Sums of squares for a spin-½ chain with XXZ, ZXX, ZXZ and X terms

Each site n ∈ ℤ has a spin ½, with Pauli matrices Xₙ, Yₙ, Zₙ, and

H = Σₙ [−XₙXₙ₊₁Zₙ₊₂ − ZₙXₙ₊₁Xₙ₊₂ − 1.5 ZₙXₙ₊₁Zₙ₊₂ + 0.75 Xₙ].

Bound the ground-state energy per site, e, by writing H as a constant plus squares.

Bounds are rounded outwards (lower ones down, upper ones up), but values after ≈ are rounded to the nearest. Gaps come from the printed numbers.

Term by term, e ≥ −4.25. Anticommuting terms do better, with a term shared among its translates where that helps: (−X₁X₂Z₃ − 1.5Z₁X₂Z₃ + 0.75X₃)² = 3.8125 and (−(1/3)Z₁X₂X₃ − (1/3)Z₂X₃X₄ − (1/3)Z₃X₄X₅)² = 1/3, so e ≥ −√3.8125 − √(1/3) ≥ −2.530.

A square A†A has a nonnegative mean, and a Pauli string's lies in [−1, 1]. Write ≃ for equality once summed over translates.
A = 6 + 3X₁ − 4Z₁X₂X₃ − 4Z₁X₂Z₃ has A†A = 77 + 36X₁ − 48Z₁X₂X₃ − 48Z₁X₂Z₃.
B = 5 − 3X₁X₂Z₃ − 3Z₁X₂Z₃ − 3X₂X₃Z₄ has B†B = 52 − 30X₁X₂Z₃ − 30Z₁X₂Z₃ − 30X₂X₃Z₄ ≃ 52 − 60X₁X₂Z₃ − 30Z₁X₂Z₃.
The summand of H is then ≃ (1/48) A†A + (1/60) B†B − 593/240, so e ≥ −593/240 ≈ −2.4708.

A better choice:
C = 9 + 3X₂ + Z₂X₄ − 3Z₁X₂X₃ − 4Z₂X₃X₄ − 5Z₂X₃Z₄ has C†C = 141 + 54X₂ − 8X₃ − 18Z₁X₃ + 18Z₂X₄ − 54Z₁X₂X₃ − 72Z₂X₃X₄ − 90Z₂X₃Z₄ ≃ 141 + 46X₁ − 126Z₁X₂X₃ − 90Z₁X₂Z₃.
D = 9 + 3X₃ + X₁Z₃ − 4X₁X₂Z₃ − 5Z₁X₂Z₃ − 3X₂X₃Z₄ has D†D = 141 − 8X₂ + 54X₃ + 18X₁Z₃ − 18X₂Z₄ − 72X₁X₂Z₃ − 90Z₁X₂Z₃ − 54X₂X₃Z₄ ≃ 141 + 46X₁ − 126X₁X₂Z₃ − 90Z₁X₂Z₃.
The summand of H is then ≃ (1/126) C†C + (1/126) D†D − 47/21 + (5/252) X₁ − (1/14) Z₁X₂Z₃, so e ≥ −47/21 − 5/252 − 1/14 = −587/252 ≈ −2.3294.

Matrix-product states of bond dimension χ give e ≤ −1.937 (χ = 2), −1.960 (χ = 4), −1.969 (χ = 8) and −1.970 (χ = 16 to 32). From its unrounded means, the best has ⟨C†C⟩ = 20.6 and ⟨D†D⟩ = 20.6. With their weights these contribute 0.163 + 0.163 = 0.326 to its excess of about 0.359 over −587/252, and the leftover strings the rest. The best product state found has −1.475, which puts the correlation energy at about 0.495. Gaps to −1.970 below are fractions of that.

A semidefinite program finds the best squares built from all strings, of limited length, in a window of sites, with leftover terms of H bounded by their size:

most factors | most sites spanned | window | strings | e ≥ | gap | time
1 | 1 | 4 | 13 | −4.25 | 461% | 0.02 s
1 | 1 | 12 | 37 | −4.25 | 461% | 0.04 s
2 | 2 | 4 | 40 | −2.243 | 55% | 0.04 s
2 | 2 | 10 | 112 | −2.169 | 40% | 0.4 s
2 | 3 | 6 | 100 | −2.041 | 14% | 0.3 s
3 | 3 | 4 | 112 | −2.243 | 55% | 0.2 s
3 | 3 | 6 | 208 | −2.021 | 10% | 2 s
2 | 3 | 10 | 184 | −2.019 | 9.9% | 2 s

So −2.019 ≤ e ≤ −1.970. The lower bound comes from the row (2, 3, 10), by a separate certificate that is not printed. The row (2, 3, 6) falls from −2.041 to −2.068 when the squares may not use Xₙ anywhere, −2.061 without Zₙ, −2.053 without ZₙXₙ₊₁, −2.053 without XₙZₙ₊₁, −2.052 without ZₙZₙ₊₂, −2.050 without ZₙZₙ₊₁, −2.046 without XₙZₙ₊₂ and −2.046 without ZₙXₙ₊₂. Other strings, which it uses no more than these, were not tested.

uncertified mean | best row's optimum | trial state
XₙXₙ₊₁Zₙ₊₂ | 0.372 | 0.321
ZₙXₙ₊₁Xₙ₊₂ | 0.372 | 0.321
ZₙXₙ₊₁Zₙ₊₂ | 0.682 | 0.754
Xₙ | −0.336 | −0.262